Zero-point energy of ¹¹B⁷⁵As from local energies

The ³Π state of ¹¹B⁷⁵As, not rotating and with electron spin ignored, is modelled in cm⁻¹ on the whole line by

H = −5.075 d²/dx² + V, V = 30230y² + 1000y³ + 600y⁴, y = 1 − e⁻ˣ < 1.

Here x = 1.7(r − 1.872) for a bond length r in Å, and the reduced mass 9.5988 u gives the kinetic coefficient K = 5.075. V was fitted to CCSD(T)/def2-TZVPP energies from 1.62 to 2.24 Å (rms error 5 cm⁻¹ about its unrounded minimum) and made to keep a single well outside that range; the rounded numbers define H.

Enclose the lowest eigenvalue E₀, and test the spectroscopic formulas for ¹¹B⁷⁵As against it. All claims are about this model, not about experiment.

Bounds, including any figure marked "at least", are rounded outwards (lower ones down, upper ones up). Slacks and percentages come from the printed numbers.

Expanding, V = 30230(x² − 0.9669x³ + 0.5536x⁴ + …). Perturbation theory then gives levels Y₀₀ + ωₑ(v + ½) − ωₑxₑ(v + ½)², with ωₑ = 2√(5.075·30230) = 783.370283, ωₑxₑ = 4.682502 and Dunham's constant Y₀₀ = 0.015573.

A Morse curve D(y − η)² has levels (2v + 1)√(KD)(1 − η) − K(v + ½)². With D = 29827 and η = −0.0002, V minus that curve is about −0.001193 − 11.93y + 403y² + 1000y³ + 600y⁴, which is at least −0.09 (lowest at y = 0.014). So

E₀ ≥ √(5.075·29827)·1.0002 − 5.075/4 − 0.09 ≥ 387.7.

For A = d/dx + W(y), H = K A†A + U with U = V − KW² + K(1 − y)dW/dy, so E₀ ≥ min U. A linear W repeats the Morse comparison. A term wy² in W would cancel the 1000y³ at w ≈ 1.28, and keeps U bounded below for |w| < √(600/5.075) = 10.9. Take

W = −0.48347 + 77.18y + 1.275y²,
U ≈ 390.5023 − 0.007972y − 7.203y² + 1.194y³ + 591.7y⁴.

U has minima 390.4804 at y = −0.078 and 390.4803 at y = 0.078, so E₀ ≥ 390.480. That removes 98% of the Morse bound's slack. It is still 0.050 under the best upper bound below, 390.529809. In an uncertified grid solution the discarded K⟨A†A⟩ accounts for 1.8×10⁻⁵ cm⁻¹, and the rest is the mean of U above the bound.

From above, take φ = exp(−76.72x − 77.2e⁻ˣ). Integrating by parts, 154.4⟨yⁿ⁺¹⟩ = (0.96 − n)⟨yⁿ⟩ + n⟨yⁿ⁻¹⟩, so ⟨y⟩ = 0.006218, ⟨y²⟩ = 0.00647507316, ⟨y³⟩ = 3.6925×10⁻⁵ and ⟨y⁴⟩ = 0.00012532. The kinetic energy is 5.075·76.72/2, and

E₀ ≤ ⟨H⟩ ≈ 194.677000 + 195.741462 + 0.036925 + 0.075194, at most 390.53058.

The local energy Hφ/φ ≈ 390.62 − 15.67y − 16.19y² + 1000y³ + 600y⁴ has variance σ² = 1.6400. Also V ≥ 29800y², which puts E₁ above 1155. Temple's inequality, E₀ ≥ ⟨H⟩ − σ²/(E₁ − ⟨H⟩), then lowers ⟨H⟩ by 1.6400/(1155 − 390.53058) ≈ 0.002145, to E₀ ≥ 390.52843.

Now multiply φ by a polynomial F(y). Any positive ψ gives Barta's bound E₀ ≥ min Hψ/ψ, which is the factorization with W = −ψ′/ψ; a linear program chooses F for it. Temple's bound uses the F of lowest energy (Ritz's). Each slack is the distance below 390.529809, relative to the anharmonic shift |E₀ − ωₑ/2| = 1.16.

degree ≤ | Barta | slack | Temple | slack | Ritz (upper) | time
0 | −103.5 | 42600% | 390.52843 | 0.12% | 390.53058 | 300 ms
2 | 388.8 | 149% | 390.5284 | 0.12% | 390.53048 | 400 ms
4 | 390.39 | 12% | 390.529805 | 0.00034% | 390.529810 | 400 ms
6 | 390.5257 | 0.35% | 390.529808 | 8.6×10⁻⁵% | 390.529809 | 700 ms
8 | 390.52966 | 0.013% | 390.529808 | 8.6×10⁻⁵% | 390.529809 | 1.3 s

Barta's certificate for degree ≤ 6 is F = 1 + 0.003605y + 0.0094y² − 0.4164y³ − 0.504y⁴ − 0.349y⁵ + 0.26y⁶. Its local energy dips to 390.52578 at y = −0.161, 390.52580 at y = −0.017 and 390.52581 at y = 0.116, while φ has an rms width of 0.080 in y. Sturm's theorem shows that neither F nor (H − 390.5257)(Fφ)/φ has a root with y ≤ 1.

Barta's bound passes Temple's for φ alone at degree 8. For ¹¹B⁷⁵As the best enclosure is 390.529808 ≤ E₀ ≤ 390.529809 cm⁻¹. Hence ωₑ/2 = 391.69 is too high by at least 1.1, ωₑ/2 − ωₑxₑ/4 = 390.5145 is too low by at least 0.015 and ωₑ/2 − ωₑxₑ/4 + Y₀₀ = 390.530089 is too high by at least 0.00028.

Gaps and ratios use the printed bounds unless stated. Intermediate decimals and uncertified values are each rounded from full precision. The final lower bound is the table's at degree 6, and the worked certificates are lower rungs.